Ising model on the pyrochlore lattice, with J₁ and Y

The infinite pyrochlore lattice has sites (0,0,0), (1,1,0), (1,0,1), (0,1,1), repeated with periods (2,2,0), (2,0,2) and (0,2,2), with metric R² = x² + y² + z². Each site has a spin σ = ±1, and H = Σ J σᵢσⱼ + Σ Y σᵢσⱼσₖσₗ, counting each pair once, with couplings labelled by symmetry class. Y acts on every image of the 4-site cluster (0,0,0), (1,1,0), (2,2,0), (1,0,1) (12 per site).

class | R² | example | pairs per site
1 | 2 | (0,0,0) to (1,1,0) | 3

Bound the ground-state energy per site, E₀, for (J₁, Y) = (3, 2), (3, 1), (−3, 1) and (3, −1).

With spatial averages C = ⟨σᵢσⱼ⟩ and U = ⟨σᵢσⱼσₖσₗ⟩, the energy per site is E = 3J₁C₁ + 12YU. An inequality that holds in every state of a small cluster can be averaged over all the cluster's symmetry images. That makes it a linear constraint on these moments in any configuration, periodic or not. Below, a, b, c, … are the values on a cluster's sites, in order, and brackets give the classes of their pairs. Each step adds a constraint that the last optimum violates, and minimizes E again. The steps were picked from a wider search, with the final certificate known.

For (3, 2), E = 9C₁ + 24U. Term by term, E ≥ −33 at the moments (C₁, U) = (−1, −1).
On the equilateral triangle a (0,0,0), b (1,1,0), c (1,0,1) [all pairs in class 1], ⟨(a+b+c)²⟩ = 3 + 6C₁ ≥ 1, as the sum is odd, so L₁ = 1 + 3C₁ ≥ 0. It was −2 at the last optimum; now linear programming gives E ≥ −27 at (−1/3, −1).
On the 4-site cluster a (0,0,0), b (1,1,0), c (2,2,0), d (1,0,1), add these lines, whose means follow the arrows:
  ad + bc → 2C₁
  abcd → U
Over 2⁴ states the least sum is −1, so L₂ = 1 + 2C₁ + U ≥ 0. It was −2/3; now E ≥ −24 at (0, −1).
On a (2,1,−1), b (0,0,0), c (1,1,0), d (2,2,0), e (0,1,1), add:
  ad + be → 2C₁
  abcd + abce + acde + bcde → 4U
Over 2⁵ states the least sum is −2, so L₃ = 1 + C₁ + 2U ≥ 0. It was −1; now E ≥ −15 at (1, −1).
On the sites of L₂, add:
  −(ad + bc) → −2C₁
  abcd → U
Over 2⁴ states the least sum is −1, so L₄ = 1 − 2C₁ + U ≥ 0. It was −2; now E ≥ −63/5 at (1/5, −3/5).
On a (2,1,−1), b (0,0,0), c (1,1,0), d (2,2,0), e (1,0,1), f (0,1,1), add:
  −(ac + bc + cd + cf) → −4C₁
  2(acef + bcde) + abcd + abcf + acdf + bcdf → 8U
Over 2⁶ states the least sum is −4, so L₅ = 1 − C₁ + 2U ≥ 0. It was −2/5; now E ≥ −12 at (0, −1/2).
The certificate is E + 12 = (21/2)L₃ + (3/2)L₅, in which no term is negative. From above, a search of periodic cells suggests σ = −1 only at (0,0,0), (3,2,1), (1,3,2), (2,1,3), with periods (4,0,0), (0,4,0), (0,0,4) (16-site cell). Per cell 24 of 48 pairs are antiparallel, which matches the optimum, so E₀ = −12.
Relative to the ordering energy (a uniformly random configuration’s energy minus this one’s), 12, the gap went 175%, 125%, 100%, 25%, 5.0%, 0, and dropping one constraint reopens it to 35% (L₃) or 5.0% (L₅). For general couplings the multipliers are (3J₁ + 6Y)/2 on L₃ and (6Y − 3J₁)/2 on L₅. Varying Y alone, the proof holds for Y ≥ 3/2. Below 3/2 the structure is beaten by σ = −1 only where z ≡ 1 mod 2 (4-site cell), with moments (−1/3, −1/3).

For (3, 1), E = 9C₁ + 12U. With L₁ to L₅, E ≥ −7 at (−1/3, −1/3).
The certificate is E + 7 = L₁ + 6L₃. Take σ = −1 only where z ≡ 1 mod 2 (4-site cell). Per cell 8 of 12 pairs are antiparallel, which matches the optimum, so E₀ = −7.
Relative to the ordering energy, 7, dropping one constraint reopens the gap to 29% (L₃). Dropping just L₁ costs nothing. For general couplings the multipliers are J₁ − 2Y on L₁ and 6Y on L₃. Varying Y alone, the proof holds for 0 ≤ Y ≤ 3/2. Below 0 the structure is beaten by σ = −1 only where 2x + y ≡ 0, 3 mod 4 (8-site cell), with moments (−1/3, 1/3). Above 3/2 it is beaten by σ = −1 only at (0,0,0), (3,2,1), (1,3,2), (2,1,3), with periods (4,0,0), (0,4,0), (0,0,4) (16-site cell), with moments (0, −1/2).

For (−3, 1), E = −9C₁ + 12U. With L₁ to L₅, E ≥ −7 at (1/3, −1/3).
The certificate is E + 7 = 2L₄ + 5L₅. Take σ = −1 only where y ≡ 0, 1 mod 4 (8-site cell). Per cell 8 of 24 pairs are antiparallel, which matches the optimum, so E₀ = −7.
Relative to the ordering energy, 7, dropping one constraint reopens the gap to 29% (L₄) or 29% (L₅). The simpler choice of σ = −1 only where z ≡ 1 mod 2 (4-site cell) has moments (−1/3, −1/3), so the certificate's nonzero terms are L₄ = 4/3 and L₅ = 2/3, and it lies 2·(4/3) + 5·(2/3) = 6 above the lower bound.

For (3, −1), E = 9C₁ − 12U. With L₁ to L₅, E ≥ −15 at (−1/3, 1).
On the sites of L₃, add:
  ad + be → 2C₁
  −(abcd + abce + acde + bcde) → −4U
Over 2⁵ states the least sum is −2, so L₆ = 1 + C₁ − 2U ≥ 0. It was −4/3; now E ≥ −7 at (−1/3, 1/3).
The certificate is E + 7 = L₁ + 6L₆. Take σ = −1 only where 2x + y ≡ 0, 3 mod 4 (8-site cell). Per cell 16 of 24 pairs are antiparallel, which matches the optimum, so E₀ = −7.
Relative to the ordering energy, 7, the gap went 114%, 0, and dropping one constraint reopens it to 11% (L₁) or 114% (L₆). As U = 1/3 + (1/6)L₁ − (1/2)L₆, any configuration within ε of E₀ has 1/3 − (1/12)ε ≤ U ≤ 1/3 + (1/6)ε.

The searches whose results were kept took 2 s.